Weighted clusters for the spin-1/2 J–Q model on the stacked checkerboard lattice, J = (0.2, 1, 0.5), Q = 2

Spins 1/2 sit on the infinite stacked checkerboard lattice (identical layers directly above each other). Its 3D cell has two sites (A1, A2), and A2(1,0,0) is A2 shifted by (1,0,0) cells. Each cell's eight bonds form three symmetry classes:
class 1, J₁ = 0.2: A1–A2, A1–A2(1,0,0), A1–A2(0,1,0), A1–A2(1,1,0) (in a layer, making sheets)
class 2, J₂ = 1: A1–A1(0,1,0), A2–A2(1,0,0) (in a layer, making chains)
class 3, J₃ = 0.5: A1–A1(0,0,1), A2–A2(0,0,1) (between layers, making chains)
H = Σ J Sᵢ·Sⱼ − Q Σ R counts each bond once, with Q = 2 and ħ = 1. Each cell has a term R on the rings A1–A1(0,0,1)–A2(0,0,1)–A2, A1–A1(0,0,1)–A2(0,1,1)–A2(0,1,0), A1–A1(0,0,1)–A2(1,0,1)–A2(1,0,0) and A1–A1(0,0,1)–A2(1,1,1)–A2(1,1,0). On a ring 1–2–3–4, R = Π₁₂Π₃₄ + Π₁₄Π₂₃, with the singlet projector Πᵢⱼ = 1/4 − Sᵢ·Sⱼ. Bound the ground-state energy per site, e.

Bounds are rounded outwards (lower ones down, upper ones up). Unless stated otherwise, gaps and percentages come from the printed numbers.

Let c₁, c₂, c₃ be the means of ⟨S·S⟩ over each class and r that of ⟨R⟩ over the rings. Then e = 0.4 c₁ + c₂ + 0.5 c₃ − 4r. One bond has S·S = −3/4, 1/4 at total spin 0, 1, with levels −0.15, 0.05 in class 1; −0.75, 0.25 in class 2; −0.375, 0.125 in class 3. R lies between 0 and 3/2. Term by term, e ≥ −2 × 0.15 − 0.75 − 0.375 − 2 × 3 = −7.4250.

Any state bounds e from above. These repeat a unit along the given cell vectors, perhaps with commuting or disjoint gates on top, so that interval arithmetic can evaluate them on the infinite lattice.
optimized unit | repeated by | e ≤
four unentangled spins | (1,0,0) (0,1,0) (0,0,2) | −1.975 + 10⁻⁶
one 16-site cluster | (1,1,0) (1,−1,2) (1,−1,−2) | −3.0369
one 16-site cluster joined by four 4-site gates | (1,1,0) (1,−1,2) (1,−1,−2) | −3.0371

For Anderson's cluster bound, spread one cell's total couplings, 0.8 for c₁, 2 for c₂, 1 for c₃ and −8 for r, over the matching terms in a cluster, to make an operator W. Averaged over its symmetry copies, ⟨W⟩ = 2e in the ground state, so e ≥ λ/2 for its lowest eigenvalue λ. The weights can be tuned, and other terms added with weights that cancel over equivalent places, since neither changes that average. These are six of 38 clusters tried with tuned weights, each the best trade-off of bound and simplicity in its size range, except IV, picked as a weaker contrast:
I, a square with two of its 20 neighbours: A1, A2, A2(0,0,1), A1(0,0,1), A1(0,−1,0), A2(1,0,0)
II, a triangle with six of its 16 neighbours: A1, A2, A1(0,−1,0), A2(0,0,1), A2(0,0,−1), A1(0,0,1), A1(0,0,−1), A1(0,−1,1), A1(0,−1,−1)
III, a triangle with eight of its 16 neighbours: A1, A2, A1(0,−1,0), A1(−1,0,0), A1(−1,−1,0), A2(0,0,1), A2(0,0,−1), A1(0,0,1), A1(0,0,−1), A1(0,−1,1), A1(0,−1,−1)
IV, a tetrahedron with eight of its 20 neighbours: A1, A2, A1(0,−1,0), A2(1,0,0), A1(0,0,1), A1(0,0,−1), A2(0,0,1), A2(0,0,−1), A1(0,−1,1), A1(0,−1,−1), A2(1,0,1), A2(1,0,−1)
V, a triangle with ten of its 16 neighbours: A1, A2, A1(0,−1,0), A2(1,0,0), A2(−1,0,0), A1(−1,0,0), A1(−1,−1,0), A2(0,0,1), A2(0,0,−1), A1(0,0,1), A1(0,0,−1), A1(0,−1,1), A1(0,−1,−1)
VI, a triangle with ten of its 16 neighbours and two further sites: A1, A2, A1(0,−1,0), A2(1,0,0), A2(−1,0,0), A1(−1,0,0), A1(−1,−1,0), A2(0,0,1), A2(0,0,−1), A1(0,0,1), A1(0,0,−1), A1(0,−1,1), A1(0,−1,−1), A2(1,0,1), A2(1,0,−1)

The table has certified lower bounds on e, with the number of free weights in brackets. The gap is from a row's best bound to the best trial state's energy, relative to 2.5371, that state's depth below the infinite-temperature energy −0.5.
cluster | sites | bonds by class | equal weights | tuned weights | added pair terms | added four-site terms | gap | seconds
I | 6 | 5+2+2 | −6.4136 | −5.6474 (3) | −5.6474 (4) | −5.6465 (10) | 103% | 0.1
II | 9 | 6+3+6 | −4.2747 | −3.9097 (3) | −3.9080 (5) | −3.8813 (21) | 33% | 0.3
III | 11 | 8+4+6 | −4.4496 | −3.7040 (5) | −3.6495 (8) | −3.6274 (44) | 23% | 1
IV | 12 | 12+6+8 | −4.0246 | −3.7663 (2) | none free | −3.7481 (14) | 28% | 1
V | 13 | 12+6+6 | −4.3906 | −3.5870 (9) | −3.5238 (16) | not run | 19% | 2
VI | 15 | 16+8+8 | −4.1140 | −3.5686 (13) | −3.4980 (26) | not run | 18% | 22
On VI, tuned weights close 51% of the gap from −4.1140 and added pair terms 6.6%. The 11 sites of III beat the 12 of IV by 0.1207.

Number the sites of V from 1 to 13. Each row's terms share its weight evenly.
for | terms | equal weight | mean in a ground state of that W | tuned weight
c₁ | 1–2, 2–3 | 2/15 | −0.303 | −0.26
c₁ | 1–4, 3–4 | 2/15 | 0.027 | 0.39
c₁ | 2–6, 2–7 | 2/15 | 0.000 | 3.84
c₁ | 5–6, 5–7 | 2/15 | 0.000 | 0.44
c₁ | 8–10, 8–12, 9–11, 9–13 | 4/15 | −0.396 | −3.61
c₂ | 1–3 | 1/3 | 0.054 | 0.27
c₂ | 2–4 | 1/3 | −0.028 | 0.28
c₂ | 2–5 | 1/3 | −0.084 | 1.16
c₂ | 6–7 | 1/3 | −0.750 | 0.37
c₂ | 10–12, 11–13 | 2/3 | 0.141 | −0.08
c₃ | 1–10, 1–11, 3–12, 3–13 | 2/3 | −0.417 | −5.11
c₃ | 2–8, 2–9 | 1/3 | −0.336 | 6.11
r | 1–10–8–2, 3–12–8–2, 11–1–2–9, 13–3–2–9 | −8 | 1.009 | −8
Equal weights let c₂ be −0.750 on 6–7 but 0.141 on the equivalent 10–12. Tuning gives these two terms the weights 0.37 and −0.040, and both means become −0.040 in a mixture of the tuned W's lowest states. For total Sᶻ = 1/2, 3/2, 5/2, 7/2, 9/2, W's lowest levels are −7.1754, −7.1754, −7.1743, −7.1722, −6.5163, and no other sector goes below the least of them. With these rounded weights, interval Cholesky factorization proves W ≥ −7.1755, so e ≥ −3.5878. The table's −3.5870 comes from a separate certificate, with the weights tuned to seven decimals.

That optimum still tells apart operators that the lattice makes equivalent. Added terms equalize the sets (a), (b) and (c) in turn, each the best of up to four tried, using six of the seven further free weights.
set | added terms | mean just before its turn | weight
(a) | S·S on 1–8, 1–9, 3–8, 3–9 | 0.074 | 0.09
(a) | S·S on 2–10, 2–11, 2–12, 2–13 | 0.054 | −1.77
(a) | S·S on 4–10, 4–11, 4–12, 4–13 | 0.125 | −0.25
(a) | S·S on 6–8, 6–9, 7–8, 7–9 | 0.130 | 1.93
(b) | S·S on 1–12, 1–13, 3–10, 3–11 | 0.044 | −0.61
(b) | S·S on 4–8, 4–9 | 0.120 | 0.15
(b) | S·S on 5–8, 5–9 | 0.136 | 0.46
(c) | S·S on 8–9 | 0.176 | 0.7
(c) | S·S on 10–11, 12–13 | 0.162 | −0.7
The 13 earlier weights are now −0.83, 0.22, 5.13, 0.26, −3.98, −0.13, 0.65, 1.31, 0.27, −0.1, −5.94, 6.94, −8. With this rounding, W ≥ −7.0486, so e ≥ −3.5243, a gain of 0.0635. With unrounded weights, the three steps bring 65%, 31% and 4% of the gain. The table's −3.5238 comes from a separate certificate, with all 16 free weights tuned to seven decimals.

The best lower bound is the table's entry for VI with added pair terms, whose certificate isn't printed. So −3.4980 ≤ e ≤ −3.0371, which is 1.0621 to 1.5230 below the unentangled state's −1.975. Diagonalizing 18 sites with periods (1,0,2) (1,−1,−2) (0,2,−1) gives an uncertified −3.1282.
uncertified mean | optimum of cluster VI | best trial state | difference × coefficient in e
c₁ | −0.1127 | −0.0417 | 0.0284
c₂ | −0.0264 | −0.0102 | 0.0162
c₃ | −0.4336 | −0.3783 | 0.0277
r | 0.8024 | 0.7053 | 0.3884
The last column adds up to 0.4607, which differs from cluster VI's gap of 0.4609 owing to rounding.

Retuning cluster V, without added terms, at other values of Q gives these bounds, beside its uncertified means:
Q | e ≥ | c₁ | c₂ | c₃ | r
0.5 | −1.1928 | −0.06 | −0.21 | −0.44 | 0.74
1 | −1.9665 | −0.09 | −0.12 | −0.45 | 0.80
1.5 | −2.7708 | −0.10 | −0.08 | −0.45 | 0.81
2.5 | −4.4097 | −0.12 | −0.02 | −0.44 | 0.82
3 | −5.2354 | −0.12 | −0.01 | −0.44 | 0.83
4 | −6.8920 | −0.13 | 0.02 | −0.44 | 0.83
Used as a trial state at another Q, the original ground state has energy e + (−2r)(Q − 2), which can't be below that row's bound. Since e ≤ −3.0371, Q = 4 gives r ≤ (−6.8920 + 3.0371)/(−4) ≤ 0.964 and Q = 0.5 gives r ≥ (−1.1928 + 3.0371)/3 ≥ 0.614.